Freezing one spin at a time: a lower bound for a C₁₃H₁₃ cation with one hexagon in the Hubbard model

The neutral parent is C₁₃H₁₃, with the SMILES [CH2]C(=C)c1ccccc1C(=C)C=C. Its 13 carbons, numbered in that order, have one π orbital each, and the 13 bonds are 1–2–3, 4–5–…–11, 12–13, 2–4, 4–9 and 10–12. The Hamiltonian is H = −t Σ hᵢⱼ + U Σ nᵢ↑nᵢ↓, where hᵢⱼ = Σσ (c†ᵢσ cⱼσ + h.c.) hops along a bond. Here t = 1 and U = 6, so energies are in units of t.

We bound E₀, the lowest energy of this finite lattice model with 12 π electrons, from below using only 13×13 matrices.

Bounds are rounded outwards (lower ones down, upper ones up), unless marked “about”. Gaps and percentages come from the printed numbers.

The Hückel levels are ±2.333, ±1.767, ±1.569, ±1, ±0.837, ±0.523 and 0, so 12 free electrons close a shell below a gap of 0.523. Minimizing the one-body part and the interaction separately gives about −16.06. From above, the best determinant found, with Sᶻ = 1, gives −5.159 and a matrix-product state of bond dimension 200 gives E₀ ≤ −6.863, a correlation energy of 1.704.

Every multiplet has a state with six electrons of each spin. Write H = H↑ + H↓, where H↑ has the up spins' one-body terms and half of the interaction. The down electrons don't move in H↑ (a Falicov–Kimball model), so its minimum is found by freezing them on six atoms, raising those by 3, and filling the lowest six levels. H↓ has the same minimum. There are 1,716 patterns, in 1,254 symmetry classes, and all were bounded in interval arithmetic in 0.1 s. These are the lowest eight and the highest two. A bond is cut if just one of its ends holds a frozen electron.

frozen on | equivalent patterns | bonds cut | moving electrons there | energy ≥
{1, 3, 4, 6, 8, 13} | 1 | 10 | 0.57 | −4.2403
{1, 3, 6, 8, 10, 13} | 1 | 10 | 0.58 | −4.2032
{1, 3, 4, 8, 10, 13} | 1 | 11 | 0.60 | −4.1614
{1, 3, 5, 7, 11, 12} | 1 | 9 | 0.57 | −4.1537
{1, 3, 6, 8, 11, 12} | 1 | 9 | 0.57 | −4.1480
{1, 3, 4, 6, 10, 13} | 1 | 11 | 0.61 | −4.1404
{1, 3, 4, 6, 11, 12} | 1 | 10 | 0.59 | −4.1286
{1, 3, 7, 9, 11, 12} | 1 | 10 | 0.59 | −4.1280
{4, 9, 10, 11, 12, 13} | 1 | 3 | 0.89 | −2.6440
{4, 5, 6, 7, 8, 9} | 1 | 2 | 0.71 | −2.5256

With {1, 3, 4, 6, 8, 13} frozen, the filled levels are −1.874, −1.055, −0.681, −0.303, −0.220 and −0.108, and the next is 1.515. Before rounding, the filled levels add up to the table's first energy, so E₀ ≥ 2×(−4.2403) = −8.4806. That closes 82% of the distance from −16.06 to the upper bound and leaves 95% of the correlation energy.

Nothing yet makes the frozen and the moving electrons share one density, as the two spins do at Sᶻ = 0 in any multiplet. Adding Σ wᵢ(nᵢ↑ − nᵢ↓) to H↑ and subtracting it from H↓ leaves H unchanged, and keeps the halves mirror images. A moving electron now pays wᵢ and a frozen one −wᵢ. The table gives mean densities per spin and atom for the pattern above, each rounded on its own, and tuned values of w, with w₁ = 0.

equivalent atoms | frozen | moving | trial state | w
1, 3 | 1 | 0.06 | 0.49 | 0
2 | 0 | 0.84 | 0.46 | 0.19
4 | 1 | 0.14 | 0.42 | 0.16
5 | 0 | 0.88 | 0.46 | 0.11
6 | 1 | 0.12 | 0.46 | 0.12
7 | 0 | 0.88 | 0.46 | 0.13
8 | 1 | 0.11 | 0.46 | 0.11
9 | 0 | 0.79 | 0.42 | 0.16
10 | 0 | 0.48 | 0.44 | 0.17
11 | 0 | 0.78 | 0.47 | 0
12 | 0 | 0.80 | 0.48 | 0.11
13 | 1 | 0.07 | 0.49 | 0.02

lowest patterns now | bonds cut | filled levels' sum ≥ | Σw over the pattern | energy ≥
{1, 3, 4, 8, 10, 12} | 10 | −3.3981 | 0.55 | −3.9481
{1, 2, 5, 7, 11, 12} | 9 | −3.4051 | 0.54 | −3.9451
{1, 3, 4, 8, 10, 13} | 11 | −3.4818 | 0.46 | −3.9418
{1, 3, 4, 6, 10, 12} | 10 | −3.3813 | 0.56 | −3.9413
{1, 2, 7, 9, 10, 13} | 9 | −3.2708 | 0.67 | −3.9408
{1, 2, 7, 9, 11, 12} | 10 | −3.3502 | 0.59 | −3.9402

So E₀ ≥ 2×(−3.9481) = −7.8962, and the gap shrinks by 36%, to 61% of the correlation energy. For other U and electron numbers N the same steps give:

U | N | a lowest pattern at w = 0 | bonds cut | E₀ ≥ | with tuned w | E₀ ≤ (determinant)
−4 | 12 | {2, 5, 7, 9, 11, 12} | 13 | −32.552 | −32.334 | −30.009
0.5 | 12 | {1, 3, 4, 6, 8, 13} | 10 | −14.881 | −14.714 | −14.622
2 | 12 | {1, 3, 4, 6, 8, 13} | 10 | −12.167 | −11.731 | −10.466
4 | 12 | {1, 3, 4, 6, 8, 13} | 10 | −9.894 | −9.338 | −6.868
8 | 12 | {1, 3, 4, 6, 8, 13} | 10 | −7.539 | −6.965 | −4.242
16 | 12 | {1, 3, 4, 6, 8, 13} | 10 | −5.727 | −5.331 | −2.969
6 | 10 | {1, 3, 11, 12, 13} | 4 | −11.221 | −9.903 | −6.835
6 | 14 | {2, 5, 7, 9, 10, 11, 12} | 10 | −2.481 | −1.897 | 0.841